Two-sided bounds for a Dirac particle in a half-screened charge

In the continuum in three dimensions (ħ = c = 1, unit mass), the radial Dirac equations are G′ + κG/r = (1 + E − V)F and F′ − κF/r = (1 − E + V)G, with V = −0.4(1 + e^(−0.05r))/r. The less singular solution is taken at r = 0. Bound the lowest level above −1 for κ = −1 (1s1/2), κ = −2 (2p3/2) and κ = 1 (2p1/2). Errors are relative to the binding energy 1 − E.

Bounds are rounded outwards (lower ones down, upper ones up). Errors come from the printed numbers.

Eliminating F shows that Q = ∫[(G′ + κG/r)²/(1 + E − V) + (1 − E + V)G²] dr vanishes on an eigenfunction. Its denominator is positive for E > −1, as V ≤ 0. Completing the square with any guess y(r) for −F/G gives Q ≥ ∫(1 + y²)(L − E)G² dr, where L = V + (1 − y² + y′ − 2κy/r)/(1 + y²). So E ≥ inf L. Since Q falls as E rises, any G with Q < 0 at a trial energy under 1 puts a level below it (Talman's minimax). Averages are taken in G². From a simple start, and with coefficients from convex optimization, each step adds the term that does best and can be rounded and proved in interval arithmetic, with near ties going to the shorter formula. A few of the others, picked by rank, are compared with it, using unrounded and uncertified optima. The tables give L at a few radii, the lower bound's error, and the time to round and prove it. Errors are measured from the middle of a validated node count's interval.

Take κ = −1 (1s1/2). As V ≥ −0.8/r, E ≥ √(1 − 0.8²) ≥ 0.600 (5.1%).
1. With y = 0.5, L = V + (0.75 + 1/r)/1.25 ≥ 0.6, tightest at r = ∞.
2. Adding 1/(5 + r) removes 91% of the error. That gain would be 99% as large with e^(−0.2r) and 22% with r/√(0.04 + r²). With y = 0.486 + 0.08/(5 + r), y′ + 2y/r = 0.972/r + 0.08(10 + r)/(r(5 + r)²) and L ≥ 0.6176, tightest at r ≈ 0.71.
3. Adding r e^(−0.2r) removes 98% of the error. That gain would be 93% as large with r/(25 + r²) and 36% with r/(0.04 + r²). With y = 0.4848 + 0.07605/(5 + r) + 0.0026r e^(−0.2r), y′ + 2y/r = 0.9696/r + 0.07605(10 + r)/(r(5 + r)²) + 0.00052(15 − r)e^(−0.2r) and L ≥ 0.619297, tightest at r ≈ 1.6.
A node count gives 0.61933422 < E < 0.61933423.
step | L(0.1) | L(0.5) | L(1.2) | L(2.3) | L(4) | error | time
1 | 0.620 | 0.620 | 0.619 | 0.619 | 0.618 | 5.1% | 9 ms
2 | 0.6315 | 0.6180 | 0.6183 | 0.6203 | 0.6226 | 0.46% | 70 ms
3 | 0.619331 | 0.619309 | 0.619302 | 0.619328 | 0.619719 | 0.0098% | 0.2 s
G = r e^(−1.1r) has ⟨V⟩ = −43571/50625 ≈ −0.86066 and ⟨1.1²/(1.65 − V)⟩ ≈ 0.50969, whose sum is below −0.35, so E ≤ 0.65 (8.1%). G = r^0.6 e^(−0.799r) has ⟨V⟩ ≈ −1.0459994507 and ⟨(0.4/r + 0.799)²/(1.619335 − V)⟩ ≈ 0.6653335298, whose sum is below −0.380665, so E ≤ 0.619335 (0.00020%). The Schrödinger equation gives about 0.6991, rest mass included, which these bounds exclude even without the node count.

Take κ = −2 (2p3/2). As V ≥ −0.8/r, E ≥ √(1 − (0.8/2)²) ≥ 0.9165 (26%).
1. With y = 0.21, L = V + (0.9559 + 0.84/r)/1.0441 ≥ 0.9155, tightest at r = ∞.
2. Adding r/(20 + r) removes 98% of the error. That gain would be 99% as large with e^(−0.05r). With y = 0.211 − 0.026r/(20 + r), y′ + 4y/r = 0.844/r − 0.104(25 + r)/(20 + r)² and L ≥ 0.93353, tightest at r ≈ 4.1.
3. Adding e^(−0.1r) removes 98% of the error. That gain would be 99% as large with r e^(−0.05r). With y = 0.228 − 0.052r/(20 + r) − 0.019125e^(−0.1r), y′ + 4y/r = 0.912/r − 0.208(25 + r)/(20 + r)² + 0.0019125(r − 40)e^(−0.1r)/r and L ≥ 0.933882, tightest at r ≈ 3.1 and 8.6.
A node count gives 0.933889320 < E < 0.933889321.
step | L(1) | L(3.2) | L(5.5) | L(8.7) | L(10) | error | time
1 | 0.9396 | 0.9354 | 0.9338 | 0.9323 | 0.9317 | 28% | 10 ms
2 | 0.93777 | 0.93364 | 0.93364 | 0.93410 | 0.93428 | 0.54% | 0.1 s
3 | 0.934066 | 0.9338821 | 0.9338868 | 0.9338822 | 0.9338849 | 0.011% | 0.2 s
G = r² e^(−0.43r) has ⟨V⟩ ≈ −0.1546004 and ⟨0.43²/(1.9341 − V)⟩ ≈ 0.0886979, whose sum is below −0.0659, so E ≤ 0.9341 (0.32%). G = r^1.82 e^(−0.391r) has ⟨V⟩ ≈ −0.1545127321 and ⟨(0.18/r + 0.391)²/(1.9338902 − V)⟩ ≈ 0.0884029280, whose sum is below −0.0661098, so E ≤ 0.9338902 (0.0013%).

Take κ = 1 (2p1/2).
1. With y = −1.3 + 1.54r/(1 + r), y′ − 2y/r = 2.6/r − 1.54(1 + 2r)/(1 + r)² and L ≥ 0.891, tightest at r ≈ 1.7 and ∞.
2. Adding r/(2 + r) removes 89% of the error. That gain would be 91% as large with 1/(5 + r). With y = −1.7 + 2.6r/(1 + r) − 0.687r/(2 + r), y′ − 2y/r = 3.4/r − 2.6(1 + 2r)/(1 + r)² + 1.374(1 + r)/(2 + r)² and L ≥ 0.9102, tightest at r ≈ 1.0 and 4.3.
3. Adding r/√(0.25 + r²) removes 72% of the error. That gain would be 96% as large with e^(−r). With y = −1.913 + 2.49r/(1 + r) − 0.609r/(2 + r) + 0.2462r/√(0.25 + r²), y′ − 2y/r = 3.826/r − 2.49(1 + 2r)/(1 + r)² + 1.218(1 + r)/(2 + r)² − 0.4924(1 + 8r²)/(1 + 4r²)^(3/2) and L ≥ 0.91186, tightest at r ≈ 1.1 and 3.9.
A node count gives 0.912499 < E < 0.912500.
step | L(0.5) | L(1.9) | L(3.9) | L(6.6) | L(10) | error | time
1 | 1.0218 | 0.8931 | 0.9037 | 0.9084 | 0.9087 | 25% | 90 ms
2 | 0.9303 | 0.9117 | 0.9103 | 0.9111 | 0.9130 | 2.6% | 0.2 s
3 | 0.91512 | 0.91238 | 0.91186 | 0.91282 | 0.91443 | 0.73% | 0.5 s
G = r² e^(−0.55r) has ⟨V⟩ ≈ −0.202081 and ⟨(3/r − 0.55)²/(1.9198 − V)⟩ ≈ 0.121861, whose sum is below −0.0802, so E ≤ 0.9198 (8.3%). G = r^1.12 e^(−0.359r) has ⟨V⟩ ≈ −0.2384814 and ⟨(2.12/r − 0.359)²/(1.91317 − V)⟩ ≈ 0.1516488, whose sum is below −0.08683, so E ≤ 0.91317 (0.77%).

Without the node counts, the best bounds above put E(−2) − E(−1) between 0.314547 and 0.314594, and E(1) − E(−2) between −0.0221 and −0.0207, which fixes the sign of this spin–orbit splitting.